A stack of two layers of electrons

Fermions with the Coulomb interaction fill parallel planes, each with density 1/(πr_s²) and a neutralizing background in that plane, with no tunnelling. In Hartree units, we bound the ground-state energy per particle, ε, for d = 6, 20 and 40.

Layer | Height z | Charge | r_s | Flavours | Principal masses
1 | 0 | −1 | 20 | 6 | 2
2 | d | −1 | 40 | 2 | 1, 9

Bounds on ε are rounded outwards (lower ones down, upper ones up). Gaps and the trial's gain come from the printed numbers.

A layer with ν flavours has kinetic energy at least t = 1/(ν m r_s²), and its Fermi sea has the exchange energy −8/(3π√ν r_s), with m the masses' geometric mean and exchange reduced by the ellipse. From above, each layer is independently a sea, a polarized sea or a crystal (a polarized determinant of Gaussians on a triangular lattice). Let x be its share of the particles.

Layer | Share x | t | Exchange | Best state | Kinetic | Potential
1 | 4/5 | 0.000208 | −0.0173 | crystal | 0.00410 | −0.05204
2 | 1/5 | 0.000104 | −0.0139 | crystal | 0.00132 | −0.02627
So Σxt = 0.00019 and ε ≤ −0.0433.

From below (Onsager, Lieb–Narnhofer), smear each charge of layer i, and its background, over a ball of radius Rᵢ, and let zᵢⱼ be the layers' distances. By Newton's theorem that can only lower repulsion. The smeared energy is positive, once the self-energies 3x/(5R) are added. A sheet's potential is −2πn|z|, so unsmearing the backgrounds costs xᵢ⟨|zᵢⱼ + h − h′| − zᵢⱼ⟩/r_s,j² for each ordered pair of layers, h and h′ being heights in their balls. Within a layer that's 18xR/(35r_s²). For hollow shells 3/5 and 18/35 become 1/2 and 2/3.

d = 6 | 1 | 2
R | 19.5 | 20
R/r_s | 0.98 | 0.50
self-energy | 0.02462 | 0.00600
own background | 0.02006 | 0.00129
The overlap 1–2 (19.5 + 20 > 6) costs 0.00523. So ε ≥ 0.00019 − 0.03062 − 0.02135 − 0.00523, which certifies −0.0571.

d = 20 | 1 | 2
R | 21 | 26
R/r_s | 1.1 | 0.65
self-energy | 0.02286 | 0.00462
own background | 0.02160 | 0.00167
The overlap 1–2 (21 + 26 > 20) costs 0.00116. So ε ≥ 0.00019 − 0.02748 − 0.02327 − 0.00116, which certifies −0.0518.

d = 40 | 1 | 2
R | 21 | 38
R/r_s | 1.1 | 0.95
self-energy | 0.02286 | 0.00316
own background | 0.02160 | 0.00244
The overlap 1–2 (21 + 38 > 40) costs 0.00011. So ε ≥ 0.00019 − 0.02602 − 0.02404 − 0.00011, which certifies −0.0500.

ε ≥ | d = 6 | d = 20 | d = 40
equal shells | −0.0595 (R = 15.7) | −0.0541 (R = 17.3) | −0.0531 (R = 18.8)
unequal shells | −0.0595 | −0.0539 | −0.0519
unequal balls | −0.0571 | −0.0518 | −0.0500
best gap/0.0435, the trial's gain over Σxt | 32% | 20% | 15%